A donor in a flat parabolic dot

The confinement has ω_x = 0.25 and ω_y = 1. In effective atomic units and without spin, H = ½p² + 0.03125x² + ½y² − 1/r. Enclose E, the lowest level with odd parity under x → −x and even parity under y → −y, in the 2D continuum.

Bounds, including intermediate ones, are rounded outwards (lower ones down, upper ones up). Gaps and percentages come from the printed numbers.

Expanded, H = H₀ − 1/r with H₀ = ½p² + 0.03125x² + ½y². Its normal modes have Ω = 0.25 along x, with one quantum of 0.25 for the odd parity; Ω = 1 along y. So its spectrum in the sector starts at E₀ = 0.875.

Dropping the harmonic terms leaves the Coulomb level n = 3/2, so E ≥ −2/9. Giving 0.285p² to the attraction puts its level n = 3/2 at −(2/9)/0.57. Then H₀ − 0.285p² starts at 0.875·√0.43 ≥ 0.5737. Together, E ≥ 0.1838. From above, the trial function r e^(−λr) with n, abs(m) = 3/2, 1 has ⟨H⟩ = 0.5λ² − (2/3)λ + (95/128)/λ², and λ = 1.3 gives E ≤ 0.4175.

To prove E ≥ ε, show that H − ε has no negative eigenvalue. For a share t of the kinetic energy, write H − ε = [t(p² + λ²)/2 − 1/r] + W. The bracket is diagonal in the Sturmians, which are Coulomb functions with the common exponent λ and ⟨1/r⟩ = 1. Its entries are tλn − 1, with n = radial nodes + |m| + ½, so only the first few are negative. If W ≥ 0, then W ≥ WP(PWP)⁻¹PW for any projector P (Aronszajn), and with P on a few Sturmians that leaves a finite matrix. For one function φ, with w = ⟨s, Wφ⟩ on each Sturmian s, the determinant changes sign, so that one negative eigenvalue is lifted, if ⟨φ, Wφ⟩ + Σw²/(tλn − 1) < 0. Sturmians left out of a table have w = 0.

Take t = 0.392, λ = 1.5 and ε = 0.24. Then H₀ − 0.196p² starts at 0.875·√0.608 ≥ 0.68227. That is at least ε + tλ²/2 = 0.681, so W ≥ 0. For the single Sturmian φ with n, abs(m) = 3/2, 1,
  Wφ = [1.368/r − 1.365 + 0.03125x² + ½y²]φ.
The table has each operator's element between s and φ at λ = 1. By scaling, w is their sum with the weights −1.365/1.5 = −0.91, 0.03125/1.5³ ≈ 0.0092593 and 0.5/1.5³ ≈ 0.14815, plus 1.368 for s = φ.
s (n, abs(m)) | overlap | x² | y² | w | tλn − 1 | w²/(tλn − 1)
3/2, 1 | 3/2 | 45/8 | 15/8 | 0.33286 | −0.118 | −0.93895
5/2, 1 | −√3/2 | −45√3/8 | −15√3/8 | 0.21674 | 0.47 | 0.099949
7/2, 1 | 0 | 45√6/16 | 15√6/16 | 0.40400 | 1.058 | 0.15427
7/2, 3 | 0 | 21√10/16 | −21√10/16 | −0.57646 | 1.058 | 0.31409
9/2, 1 | 0 | −9√10/16 | −3√10/16 | −0.10431 | 1.646 | 0.0066103
9/2, 3 | 0 | −3√70/16 | 3√70/16 | 0.21788 | 1.646 | 0.028841
The last column and ⟨φ, Wφ⟩ = 0.33286 add up to −0.0023 < 0. That lifts the bracket's only negative entry, so E ≥ 0.24.

A mixture φ = Σ c·s does better, at t = 0.29, λ = 1.8 and ε = 0.255. Then H₀ − 0.145p² starts at 0.875·√0.71 ≥ 0.73728. That covers ε + tλ²/2 = 0.7248. With ⟨X⟩ for ⟨s, Xφ⟩ at λ = 1.8,
  w = ⟨s, Wφ⟩ = 1.278·n·c − 1.875⟨1⟩ + 0.03125⟨x²⟩ + 0.5⟨y²⟩.
s (n, abs(m)) | c | ⟨1⟩ | ⟨x²⟩ | ⟨y²⟩ | w | tλn − 1 | w²/(tλn − 1)
3/2, 1 | 20 | 19.072 | 27.173 | 8.1089 | 7.484 | −0.217 | −258.1
5/2, 1 | −5 | −15.78 | −53.44 | −15.07 | 4.408 | 0.305 | 63.71
7/2, 1 | −1 | 1.984 | 43.72 | 10.70 | −1.477 | 0.827 | 2.638
7/2, 3 | 1 | 1.944 | 27.00 | −16.20 | −6.428 | 0.827 | 49.96
9/2, 1 | 0 | 1.076 | −11.90 | −0.9654 | −2.872 | 1.349 | 6.114
9/2, 3 | 0 | −0.7349 | −16.11 | 3.859 | 2.804 | 1.349 | 5.828
11/2, 1 | 0 | 0 | −3.003 | −2.226 | −1.207 | 1.871 | 0.78
11/2, 3 | 0 | 0 | 1.995 | 4.129 | 2.127 | 1.871 | 2.418
11/2, 5 | 0 | 0 | 4.184 | −4.184 | −1.961 | 1.871 | 2.055
13/2, 1 | 0 | 0 | 1.649 | 0.7568 | 0.4299 | 2.393 | 0.077
13/2, 3 | 0 | 0 | 0.55190 | −1.7305 | −0.8480 | 2.393 | 0.30
13/2, 5 | 0 | 0 | −1.2617 | 1.2617 | 0.5914 | 2.393 | 0.15
Here Σ cw = 122.7 and the last column sums to −124.1. Their total is negative, so E ≥ 0.255.

Now P takes all Sturmians with n ≤ N. The upper bound is Rayleigh–Ritz's in the same shells, with its own λ, and both are checked in interval arithmetic.
N | functions | λ | t | lower | upper | gap/binding | seconds, given λ
3/2 | 1 | 1.6 | 0.357 | 0.244 | 0.42 | 0.29 | 0.02
5/2 | 2 | 2.2 | 0.218 | 0.245 | 0.37 | 0.20 | 0.02
7/2 | 4 | 1.8 | 0.293 | 0.2610 | 0.284 | 0.038 | 0.02
11/2 | 9 | 2 | 0.2473 | 0.26448 | 0.2675 | 0.0050 | 0.03
15/2 | 16 | 2 | 0.2471 | 0.26500 | 0.26545 | 7.4e-4 | 0.03
21/2 | 30 | 2.5 | 0.1702 | 0.2651424 | 0.265173 | 5.0e-5 | 0.04
29/2 | 56 | 2.5 | 0.1702 | 0.26515158 | 0.26515265 | 1.8e-6 | 0.05
41/2 | 110 | 3 | 0.12 | 0.2651524157 | 0.2651524188 | 5.1e-9 | 0.03
The binding energy obeys 0.6098475812 ≤ E₀ − E ≤ 0.6098475843, and relative gaps use its lower end. The earlier lower bounds fall short of the best upper one by 80% (free atom), 13% (shared kinetic energy), 4.1% (one-function projection) and 1.7% (mixture). For a host like InAs (mass 0.023, permittivity 15) the energy unit is 2.78 meV, so this level lies about 1.70 meV below E₀.

Keeping only the lowest angular momenta, at N = 21/2 and the same λ, with t searched afresh:
max abs(m) | its weight in ψ at N = 41/2 (uncertified) | lower | upper
1 | 0.9414 | 0.248 | 0.359
3 | 0.0543 | 0.2640 | 0.277
5 | 0.0039 | 0.26505 | 0.2665
7 | 3.1e-4 | 0.265138 | 0.26530

The best Ritz function's moments (uncertified), with the first trial's in brackets, are ⟨1/r⟩ ≈ 0.731 (0.867), ⟨x²⟩ ≈ 3.08 (2.22) and ⟨y²⟩ ≈ 0.438 (0.740).

Other levels, bounded the same way:
sector | level | lower | upper | level − E ≥ | ≤
even in x, even in y | 1 | −1.91064 | −1.91061 | −2.17580 | −2.17576
even in x, odd in y | 1 | 0.79795 | 0.79797 | 0.53279 | 0.53282
odd in x, odd in y | 1 | 1.39577 | 1.39578 | 1.13061 | 1.13063

The sector's lowest level of H + gy² is concave in g, and its slope is the mean ⟨y²⟩. So the chords between lower bounds at ±g and E ≤ 0.2651524188 enclose that mean.
g | lower at g | lower at −g | mean ≥ | ≤
0.009 | 0.2690813756 | 0.2611932041 | 0.4365 | 0.4400
0.0009 | 0.2655466610 | 0.2647578679 | 0.43804 | 0.43839
0.00009 | 0.2651918538 | 0.2651129745 | 0.43816 | 0.43827